Two-electron density-matrix bounds for singlet VS⁺ at 2.4 Å, (8e, 9o)

The bond is stretched from 1.98 to 2.4 Å. H is the Coulomb Hamiltonian of 8 electrons in the 9 natural orbitals of a ¹A₁ CASSCF/cc-pVDZ solution, with 15 inner orbitals (9 a₁, 3 b₁, 3 b₂) kept full. This finite model is defined by its integrals in double precision, and its lower bounds say nothing about the continuum.

Orbitals (C2v labels; main atomic weights; outer means beyond the valence shells):
1 (a₁): σ; S 3p 79%, V 3d 16%
2 (a₁): V 3dδ
3 (b₁), 4 (b₂): π; S 3p 71%, V 3d 28%
5 (b₁), 6 (b₂): π*; V 3d 71%, S 3p 28%
7 (a₂): V 3dδ
8 (a₁): σ*; V 3d 68%, S 3p 20%
9 (a₁): outer V dδ

The determinant Φ with occupations |222200000⟩ lies at −1339.9637 hartree. E is H's lowest singlet eigenvalue, in millihartree (mEh) from there, and −E will be called the correlation energy. How closely does each positivity condition bound E, and what does it forbid?

Energy bounds are rounded outwards (lower ones down, upper ones up). The gaps and percentages that follow come from the printed numbers, and are rounded down where marked ≥.

⟨H⟩ is linear in the one- and two-electron density matrices (the moments), so its minimum under conditions that every state obeys is a lower bound, here certified in interval arithmetic. The minimizing moments are called the optimum. With annihilators a, occupations n = a†a and their total N, ⟨B†B⟩ ≥ 0 for any linear combination B of monomials aa (D), a†a† (Q) or a†a (G). For aaa (T1) or a†aa (T2), the three-electron terms cancel in ⟨B†B + BB†⟩ ≥ 0. The moments are spin-invariant, and obey the sum rules ⟨X(N − 8)⟩ = ⟨XS_z⟩ = 0 for X = 1 or a†a. So the 8 electrons form 10 singlet and 18 triplet pairs, and the 10 holes 15 and 30. The 498 distinct moments fill blocks of these sizes.
operators | A₁ | A₂ | B₁ | B₂
D, Q, spin 0 | 17 | 8 | 10 | 10
D, Q, spin 1 | 8 | 8 | 10 | 10
G, spin 0 | 25 | 16 | 20 | 20
G, spin 1 | 25 | 16 | 20 | 20
T1, spin 1/2 | 64 | 56 | 60 | 60
T1, spin 3/2 | 16 | 24 | 22 | 22
T2, spin 1/2 | 196 | 169 | 182 | 182
T2, spin 3/2 | 80 | 80 | 82 | 82

H couples Φ by V = 15 mEh to a function with occupations |202200200⟩ that lies Δ = 4 above it, so those two alone reach about Δ/2 − √(V² + Δ²/4) = −13. Full CI (1,380 ¹A₁ functions) gives a state Ψ with the leading weights |222200000⟩ 0.682, |202200200⟩ 0.050, |221111000⟩ 0.045, |220220000⟩ 0.038, |222002000⟩ 0.038, |121210010⟩ 0.018 and occupations 1.907, 1.815, 1.780, 1.780, 0.228, 0.228, 0.145, 0.099, 0.017. Another singlet lies only about 11 mEh higher, so an optimum may resemble a mixture of states more than Ψ. Ψ proves E ≤ −236.56 and is numerically exact, so a lower bound's gap to that is its own slack. Among cheaper upper bounds, CISD (68 functions) gives −182, CISDT (280 functions) gives −210 and CISDTQ (723 functions) gives −223.0.

In the ladder, Pauli caps each spin orbital at one electron. An eigenvalue is the least value of a condition's mean square over B with coefficients of norm 1, and the last column has those below −10⁻⁵ of the next two conditions, at each optimum.
conditions | E ≥ | gap | gap over −E | seconds | eigenvalues
D | −4413 | 4176.44 | 1765% | 0.2 | Q −3.0, G −8.4
D+Pauli | −4166 | 3929.44 | 1661% | 0.2 | Q −1.0, G −5.8
DQ | −2201 | 1964.44 | 830% | 0.3 | G −2.6, T1 −0.50
DG | −295.4 | 58.84 | 25% | 0.3 | Q −0.13, T1 −0.12
DQG | −275.4 | 38.84 | 16% | 0.4 | T1 −0.10, T2 −0.14
DQG+T1 | −265.8 | 29.24 | 12% | 1.1 | T2 −0.046
DQG+T2 | −246.79 | 10.23 | 4.3% | 6.6 | T1 −0.0035
DQG+T1+T2 | −246.78 | 10.22 | 4.3% | 6.9 | –

D alone lets orbital 2 [V 3dδ] hold 3.59 electrons, and Pauli closes 5.9% of the D gap.

The D+Pauli optimum violates Q, for example on orbital 7 [V 3dδ]. For B = a†₇↑a†₇↓, B†B = (1−n₇↑)(1−n₇↓) = 1 − n₇↑ − n₇↓ + n₇↑n₇↓ has the mean 0.921 in Ψ, but −0.866 in that optimum. In all, Q closes 50% of the D+Pauli gap. Imposing this inequality alone gives E ≥ −4156, or 0.5% of the gain from Q.

The DQ optimum violates G, for example on orbitals 3, 4 [π] and 5, 6 [π*]. Take B₁ = a†₃↑a₅↑ and B₂ = a†₄↓a₆↓.
rounded mean of | Ψ | DQ
B₁†B₁ = (1−n₃↑)n₅↑ = n₅↑ − n₃↑n₅↑ | 0.101 | 0.107
B₂†B₂ = (1−n₄↓)n₆↓ = n₆↓ − n₄↓n₆↓ | 0.101 | 0.107
B₁†B₂ = a†₅↑a₃↑a†₄↓a₆↓ = −a†₄↓a†₅↑a₆↓a₃↑ | −0.046 | 1.091
In the last column the cross term's size exceeds the Cauchy–Schwarz limit √(0.107×0.107) = 0.107. For B = B₁ − B₂, ⟨B†B⟩ = 0.107 + 0.107 − 2×1.091 = −1.968, against 0.294 in Ψ. In all, G closes 98% of the DQ gap. Imposing this 2×2 block alone gives E ≥ −2195, or 0.3% of the gain from G. All of G on these 4 orbitals gives E ≥ −2139, or 3.2% of that gain.

The DG optimum violates Q, for example on orbitals 3 [π] and 5 [π*]. Take B₁ = a†₅↑a†₅↓ and B₂ = a†₃↑a†₃↓.
rounded mean of | Ψ | DG
B₁†B₁ = (1−n₅↑)(1−n₅↓) = 1 − n₅↑ − n₅↓ + n₅↑n₅↓ | 0.834 | 0.607
B₂†B₂ = (1−n₃↑)(1−n₃↓) = 1 − n₃↑ − n₃↓ + n₃↑n₃↓ | 0.058 | 0.035
B₁†B₂ = a₅↓a₅↑a†₃↑a†₃↓ = a†₃↑a†₃↓a₅↓a₅↑ | −0.185 | −0.250
In the last column the cross term's size exceeds the Cauchy–Schwarz limit √(0.607×0.035) = 0.146. For B = B₁ + 2B₂, ⟨B†B⟩ = 0.607 + 4×0.035 − 4×0.250 = −0.253, against 0.326 in Ψ. In all, Q closes 34% of the DG gap. Imposing this 2×2 block alone gives E ≥ −294.8, or 3.0% of the gain from Q. All of Q on these 2 orbitals gives E ≥ −290.4, or 25% of that gain.

The DQG optimum violates T1, for example on orbitals 2 [V 3dδ], 4 [π] and 6 [π*]. Take B₁ = a₄↑a₂↓a₂↑ and B₂ = a₆↓a₆↑a₄↑ (braces are anticommutators).
rounded mean of | Ψ | DQG
{B₁†, B₁} = n₂↑n₂↓n₄↑ + (1−n₂↑)(1−n₂↓)(1−n₄↑) = 1 − n₂↑ − n₂↓ − n₄↑ + n₂↑n₂↓ + n₂↑n₄↑ + n₂↓n₄↑ | 0.811 | 0.616
{B₂†, B₂} = n₄↑n₆↑n₆↓ + (1−n₄↑)(1−n₆↑)(1−n₆↓) | 0.009 | −0.007
{B₁†, B₂} = [n₄↑ + (1−n₄↑)]a†₂↑a†₂↓a₆↓a₆↑ = a†₂↑a†₂↓a₆↓a₆↑ | −0.055 | −0.109
The last column's −0.007 for B₂ is already impossible, and the cross term makes it worse. For B = B₁ + 4B₂, ⟨B†B + BB†⟩ = 0.616 − 16×0.007 − 8×0.109 = −0.368, against 0.515 in Ψ. In all, T1 closes 25% of the DQG gap. Imposing this 2×2 block alone gives E ≥ −275.2, or 2.1% of the gain from T1. All of T1 on these 3 orbitals gives E ≥ −275.1, or 3.1% of that gain.

The DQG optimum violates T2, for example on orbitals 2 [V 3dδ], 4 [π] and 6 [π*]. For B = a†₂↓a₆↑a₄↑, {B†, B} = (1−n₂↓)n₄↑n₆↑ + n₂↓(1−n₄↑)(1−n₆↑) = n₂↓ − n₂↓n₄↑ − n₂↓n₆↑ + n₄↑n₆↑ has the mean 0.013 in Ψ, but −0.016 in that optimum. In all, T2 closes 74% of the DQG gap. Imposing this inequality alone gains next to nothing. All of T2 on these 3 orbitals gives E ≥ −275.0, or 1.4% of the gain from T2.

The DQG+T1 optimum violates T2, for example on orbitals 1 [σ], 2 [V 3dδ], 8 [σ*] and 9 [outer V dδ]. Take B₁ = a†₉↓a₈↑a₂↑ and B₂ = a†₉↓a₉↑a₁↑.
rounded mean of | Ψ | DQG+T1
{B₁†, B₁} = n₂↑n₈↑(1−n₉↓) + (1−n₂↑)(1−n₈↑)n₉↓ = n₉↓ + n₂↑n₈↑ − n₂↑n₉↓ − n₈↑n₉↓ | 0.0439 | 0.0361
{B₂†, B₂} = n₁↑n₉↑(1−n₉↓) + (1−n₁↑)(1−n₉↑)n₉↓ | 0.0050 | 0.0037
{B₁†, B₂} = [(1−n₉↓) + n₉↓]a†₂↑a†₈↑a₉↑a₁↑ = a†₂↑a†₈↑a₉↑a₁↑ | −0.0130 | −0.0144
In the last column the cross term's size exceeds the Cauchy–Schwarz limit √(0.0361×0.0037) = 0.0116. For B = B₁ + 2B₂, ⟨B†B + BB†⟩ = 0.0361 + 4×0.0037 − 4×0.0144 = −0.0067, against 0.0119 in Ψ. In all, T2 closes 65% of the DQG+T1 gap. Imposing this 2×2 block alone gives E ≥ −265.6, or 1.1% of the gain from T2. All of T2 on these 4 orbitals gives E ≥ −265.2, or 3.2% of that gain.

The optima's moments, here and above, are uncertified. In this selection, n with no arrow counts both spins, and S is an orbital's spin.
rounded mean of | Ψ | DQG+T1+T2 | DQG+T1 | DQG | DQ
n₁ | 1.907 | 1.897 | 1.881 | 1.886 | 0.952
n₂ | 1.815 | 1.708 | 1.555 | 1.477 | 1.296
n₃, n₄ | 1.780 | 1.739 | 1.712 | 1.707 | 0.968
n₅, n₆ | 0.228 | 0.296 | 0.346 | 0.392 | 0.891
n₇ | 0.145 | 0.200 | 0.306 | 0.302 | 0.657
n₈ | 0.099 | 0.110 | 0.123 | 0.122 | 0.763
n₉ | 0.017 | 0.015 | 0.018 | 0.015 | 0.613
a†₇↑a†₇↓a₂↓a₂↑ | −0.242 | −0.225 | −0.195 | −0.115 | −0.008
a†₅↑a†₅↓a₃↓a₃↑ | −0.185 | −0.188 | −0.212 | −0.215 | −0.015
a†₈↑a†₈↓a₁↓a₁↑ | −0.092 | −0.076 | −0.117 | −0.121 | 0.000
S₃·S₅ | −0.057 | −0.056 | −0.046 | −0.042 | 0.225
S₁·S₈ | −0.041 | −0.044 | −0.043 | −0.048 | 0.000

So −246.78 ≤ E ≤ −236.56. CISD provably holds at least 182/275.4 ≥ 66.0% of the correlation energy by DQG, and 182/246.78 ≥ 73.7% by DQG+T1+T2.